Valence bonds for a Heisenberg magnet on a trigonal bipyramid

Site i has spin sᵢ and spin vector Sᵢ (ħ = 1). Enclose the lowest level E₀ of total spin 1/2, for
  (a) H = S₁·S₂ + S₁·S₃ − S₁·S₄ + 2S₁·S₅ + S₂·S₃ − S₂·S₄ + 2S₂·S₅ − S₃·S₄ + 2S₃·S₅, with all spins 1/2
  (b) H = S₁·S₂ + 3S₁·S₃ + 2S₁·S₄ + 3S₁·S₅ + S₂·S₃ + 3S₂·S₄ + 3S₂·S₅ + 2S₃·S₄ + 3S₃·S₅, with all spins 1/2
  (c) H = 2S₁·S₂ − S₁·S₃ + S₁·S₄ + S₁·S₅ − S₂·S₃ + S₂·S₄ + S₂·S₅ + 2S₃·S₄ + 2S₃·S₅, with all spins 1/2

Bounds, including those on percentages, are rounded outwards (lower ones down, upper ones up). Percentages come from the rounded numbers as printed.

(a) Let (i j) be the singlet ↑ᵢ↓ⱼ − ↓ᵢ↑ⱼ, and let the unpaired spin point up. A basis is a = (1 2)(3 4), b = (2 3)(4 5), c = (1 2)(4 5), d = (1 4)(2 3), e = (2 5)(3 4). The operator Tᵢⱼ = ½ − 2Sᵢ·Sⱼ is 1 minus the swap, and crossed bonds reduce by (1 3)(2 4) = (1 2)(3 4) + (1 4)(2 3) and (1 3)↑₂ = (1 2)↑₃ + (2 3)↑₁. It turns a, b, c, d, e into
  T₁₂: 2a, −c, 2c, −a, −a
  T₁₃: a + d, b + c, b + c, a + d, −a − b − c − d
  T₁₄: −d, −d, a + b + c + d + e, 2d, a + b + c + d + e
  T₁₅: a + e, b + d, −a − b − d − e, b + d, a + e
  T₂₃: −d, 2b, −b, 2d, −b
  T₂₄: a + d, b + e, −a − b − d − e, a + d, b + e
  T₂₅: −e, −e, a + b + c + d + e, a + b + c + d + e, 2e
  T₃₄: 2a, −e, −a, −a, 2e
  T₃₅: a + c, b + e, a + c, −a − b − c − e, b + e
Here H = 3/2 + K/2 with K = −T₁₂ − T₁₃ + T₁₄ − 2T₁₅ − T₂₃ + T₂₄ − 2T₂₅ + T₃₄ − 2T₃₅, and
  Ka = −4a − 2c
  Kb = −6b − 3d
  Kc = −3a − 6c
  Kd = −2b − 4d
  Ke = a + 2b + 2c + 2d − 4e

The characteristic polynomial is x⁵ + 24x⁴ + 216x³ + 904x² + 1764x + 1296 = (x + 4)(x² + 10x + 18)². The lowest root is −5 − √7 ≈ −7.6458. Hence E₀ = −1 − √7/2 ≈ −2.3229. The best single pairing, (1 2)(3 5), has −9/4, so resonance supplies about 3.1% of E₀.

(b) Here H = 21/4 + K/2 with K = −T₁₂ − 3T₁₃ − 2T₁₄ − 3T₁₅ − T₂₃ − 3T₂₄ − 3T₂₅ − 2T₃₄ − 3T₃₅, and
  Ka = −18a − 3c − 3d
  Kb = −14b − 2c − d − e
  Kc = −b − 13c + d + e
  Kd = −3a − 3b − 18d
  Ke = −a − 4b + c + d − 21e

The characteristic polynomial is x⁵ + 84x⁴ + 2782x³ + 45360x² + 363681x + 1145340 = (x + 15)(x + 21)(x³ + 48x² + 739x + 3636). At x = −21.46 − u, x³ + 48x² + 739x + 3636 is −(u³ + 16.38u² + 60.4348u + 0.431…), which has no zero for u ≥ 0, and at x = −21.45 it has the other sign, about 0.17. The factor x + 21 vanishes at −21 and x + 15 vanishes at −15. So the lowest root lies between −21.46 and −21.45. Hence −5.48 ≤ E₀ ≤ −5.475. The best single pairing, (1 5)(2 4), has −9/2, so resonance supplies between 17% and 18% of E₀.

(c) Here H = 2 + K/2 with K = −2T₁₂ + T₁₃ − T₁₄ − T₁₅ + T₂₃ − T₂₄ − T₂₅ − 2T₃₄ − 2T₃₅, and
  Ka = −11a − 2c
  Kb = −b + 3c
  Kc = −7c
  Kd = 5a + c − 2d + e
  Ke = −a − 6b − 2c − 2d − 11e

The characteristic polynomial is x⁵ + 32x⁴ + 366x³ + 1768x² + 3281x + 1848 = (x + 1)(x + 7)(x + 11)(x² + 13x + 24). The factor x² + 13x + 24 first vanishes at −13/2 − √73/2 ≈ −10.77. The lowest root is −11. Hence E₀ = −7/2 = −3.5. The best single pairing, (1 2)(3 5), has −3, so resonance supplies about 14% of E₀. An eigenvector is 2a + c.